Quantum bond vibrations in an acyclic C₁₃H₁₅ skeleton

In a Su–Schrieffer–Heeger model without Coulomb terms, 13 π electrons in all, each of spin ½, move on 13 carbon atoms, bonded along 1–2–3–4–5–6–7–8, 4–13, 5–10–11–12, 6–9. The one-electron matrix h has −t on each of the 12 bonds, and each t is the coordinate of its own untruncated oscillator, with the potential (t − 1)²/κ and the quantum ω. In units of an unstrained bond's hopping, κ = 0.6 and ω = 0.2. Enclose the ground energy E, counted from the free oscillators' zero-point energy.

Bounds are rounded outwards (lower ones down, upper ones up), and both terms of a bond's energy are rounded so as to lower it. The tables' gaps come from the printed numbers.

At t = 1, det(x + h) = x(x¹² − 12x¹⁰ + 52x⁸ − 102x⁶ + 91x⁴ − 32x² + 3). The occupied Hückel levels are −2.239, −1.688, −1.482, −1.129, −0.723, −0.379, 0, the last singly, which give −15.280. A Lewis structure that doubles 2–3, 4–13, 5–10, 6–9, 7–8, 11–12, at t = 1.6, gives E ≤ −6·2.6 = −15.6.

At any geometry the electrons' energy is at least −tr|X|, with X = h − μ, and tr|X| ≤ tr(A + XA⁻¹X)/2 for every matrix A > 0. That is quadratic in the t's, so H lies above a set of softened harmonic oscillators. For μ = 0 and a diagonal A, each atom adds −A/2. A bond gains −ct², with c the mean of 1/A on its two atoms, and its ground energy is −c/(1 − κc) + (ω/2)(√(1 − κc) − 1).
A = 2, as in McClelland's bound, gives E ≥ −13·1 − 12(0.7143 + 0.0164) = −21.7684. Better, take A = 1.5 on the five atoms with one bond, 2.1 on the five atoms with two bonds and 2.4 on the three atoms with three bonds:
three bonds of type 1–2: c = 4/7, 1 − κc = 23/35, energy −0.8696 − 0.019
two bonds of type 1–3: c = 13/24, 1 − κc = 27/40, energy −0.8025 − 0.0179
two bonds of type 2–2: c = 10/21, 1 − κc = 5/7, energy −0.6667 − 0.0155
three bonds of type 2–3: c = 25/56, 1 − κc = 41/56, energy −0.6098 − 0.0145
two bonds of type 3–3: c = 5/12, 1 − κc = 3/4, energy −0.5556 − 0.0134
So E ≥ −(5·1.5 + 5·2.1 + 3·2.4)/2 − 3·0.8886 − 2·0.8204 − 2·0.6822 − 3·0.6243 − 2·0.569 = −21.2819.

From above, relaxing the bonds to t = 1 + κp, with p the bond order, moves the levels to −2.96, −2.33, −2.09, −1.63, −1.18, −0.69, 0, at an elastic cost of 3.266. From the unrounded levels, that determinant gives E ≤ −18.491, and mixing in states with one phonon and one electron–hole pair gives E ≤ −18.552 (20 ms). The tables give upper minus lower bound relative to the upper bound's gain over Hückel, here 3.272. The choice A = |X|, with μ at the Fermi level, makes the inequality exact at one geometry, but here μ lies on the half-filled level, so |X| is singular. The first two rows are worked above, and the last bound is a separate certificate with a full matrix A.
A | E ≥ | gap
a number | −21.7684 | 98%
by number of bonds | −21.2819 | 83%
optimized (6 ms) | −19.004 | 14%

The optimized A leaves frequencies of 0.36, 0.41, 0.66, 0.69, 0.72, 0.75, 0.77, 0.81, 0.83, 0.84, 0.85, 0.86 times ω. Against the determinant it loses 0.513, 33% of that in the potential's minimum and 67% in zero-point energy, while the phonon admixture gains 0.061. Uncertified:
bonds | relaxed t | mean t in the lower bound
1–2 | 1.48 | 1.48
2–3 | 1.34 | 1.33
3–4 | 1.31 | 1.30
4–5, 6–7 | 1.20 | 1.21
4–13 | 1.46 | 1.45
5–6 | 1.21 | 1.21
5–10 | 1.48 | 1.46
6–9 | 1.52 | 1.51
7–8 | 1.56 | 1.55
10–11 | 1.25 | 1.26
11–12 | 1.54 | 1.53

one change | range of relaxed t | E ≥, optimized A | E ≤ | gap
ω = 0.03 | as above | −18.690 | −18.501 | 5.9%
ω = 0.3 | as above | −19.171 | −18.579 | 18%
ω = 0.5 | as above | −19.484 | −18.626 | 26%
ω = 1 | as above | −20.194 | −18.721 | 43%
κ = 0.1 | 1.04 to 1.09 | −15.949 | −15.820 | 24%
κ = 0.2 | 1.07 to 1.18 | −16.569 | −16.363 | 19%
κ = 0.3 | 1.11 to 1.28 | −17.182 | −16.907 | 17%
κ = 1.2 | 1.35 to 2.15 | −22.654 | −21.895 | 11%
κ = 1.5 | 1.40 to 2.44 | −24.495 | −23.589 | 11%